Gap of a frustration-free condensate with 3 modes

N bosons with annihilators a, b, c have the Hamiltonian H/N, where H = 3B₁†B₁ + 2B₂†B₂ + 3B₃†B₃ and
B₁ = a² − ac
B₂ = ab − ac
B₃ = b² − c²
Bound the least nonzero level Δ as N → ∞.

All bounds are rounded outwards (lower ones down, upper ones up). The percentage width comes from the printed bounds.

H is a sum of positive terms hᵢⱼ, one for each pair of particles. On monomials in the creation operators it acts by differentiation, and is an integer matrix. Two particles: H = [[6,0,−3], [0,2,−2], [−6,−2,5]] on a²,ab,ac; H = [[6,−6], [−6,6]] on b²,c²; and H = 0 on any other pair. So a pair term has norm 12.

Upper bounds. A condensate φ on which every B vanishes has zero energy. Move one boson to an eigenvector of the weighted sum of ∇B∇Bᵀ/|φ|². That state is an eigenstate of H/N up to an error of order 1/√N, so each nonzero eigenvalue x is at least Δ. A search for condensates with low x gave these examples. By amplitudes a:b:c,
0:1:1 has [[3,0,0], [0,12,−12], [0,−12,12]]/2, x(2x − 3)(x − 12) = 0, so Δ ≤ 3/2.
1:1:1 has [[3,0,−3], [0,14,−14], [−3,−14,17]]/3, x(3x² − 34x + 42) = 0, so Δ ≤ (17 − √163)/3 ≤ 1.411.

Lower bounds. H² sums products of pair terms that coincide (≥ 0), share one particle (T) or are disjoint (R ≥ 0). If T + tR ≥ κH for n particles and some fixed t, averaging over the n-subsets of N particles gives T + tR(n − 3)/(N − 3) ≥ κH(N − 2)/(n − 2). For large N the left side is at most H², so Δ ≥ κ/(n − 2). For n = 3, κ is the least generalized eigenvalue away from the zero mode. On the classes of connected states on which H acts, leaving out repeated spectra:
a³,a²b,a²c,ab²,abc,ac²: H = [[18,0,−6,0,0,0], [0,10,−4,0,−3,0], [−18,−4,16,0,0,−6], [0,0,0,10,−2,−6], [0,−6,0,−4,7,−4], [0,0,−6,−6,−2,16]], T = [[270,12,−138,0,0,36], [36,64,−76,0,−18,36], [−414,−76,268,36,18,−126], [0,0,36,56,−8,−76], [0,−36,36,−16,28,−40], [108,36,−126,−76,−20,170]], 71κ⁵ − 2638κ⁴ + 30497κ³ − 120216κ² + 29502κ + 426384 = 0, κ = −1.492
b³,bc²: H = [[18,−6], [−18,6]], T = [[216,−72], [−216,72]], κ = 12
That proves nothing.
For n = 4, t = 1, κ is the least generalized eigenvalue away from the zero mode. On the classes of connected states on which H acts:
the 10 states connected to a⁴: κ = −1.279
b⁴,b²c²,c⁴: H = [[36,−6,0], [−36,12,−36], [0,−6,36]], T + R = [[1080,−216,216], [−1296,432,−1296], [216,−216,1080]], (κ − 24)(κ − 36) = 0, κ = 24
b³c,bc³: H = [[18,−18], [−18,18]], T + R = [[432,−432], [−432,432]], κ = 24
That proves nothing.

Lower bounds on Δ as n grows. Knabe's version uses only the n-particle gap ε and the pair term's norm, and the other columns are κ/(n − 2):
n | largest matrix | gap ε of H ≥ | Knabe (ε − 12)/(n − 2) | t = 0 | t = 1 | t = 100 | seconds
3 | 6 | 6.089 | none | fails (≈ −1.5) | fails (≈ −1.5) | fails (≈ −1.5) | 0.01
4 | 10 | 7.103 | none | fails (≈ −0.67) | fails (≈ −0.64) | fails (≈ −0.51) | 0.01
5 | 15 | 7.592 | none | fails (≈ −0.39) | fails (≈ −0.33) | fails (≈ −0.097) | 0.01
7 | 28 | 8.466 | none | fails (≈ −0.17) | fails (≈ −0.055) | 0.380 | 0.02
10 | 55 | 10.05 | none | fails (≈ −0.044) | 0.155 | 0.810 | 0.03
15 | 120 | 13.74 | 0.133 | 0.0317 | 0.376 | 1.18 | 0.08
25 | 325 | 24.93 | 0.562 | 0.0835 | 0.698 | 1.388 | 0.7

So 1.388 ≤ Δ ≤ 1.411, a width of 1.6% of the upper bound. A worst state (uncertified) at n = 25, t = 100 has mean composition 31:35:34%, against 33:33:33% (100% in all before rounding) for the best condensate above.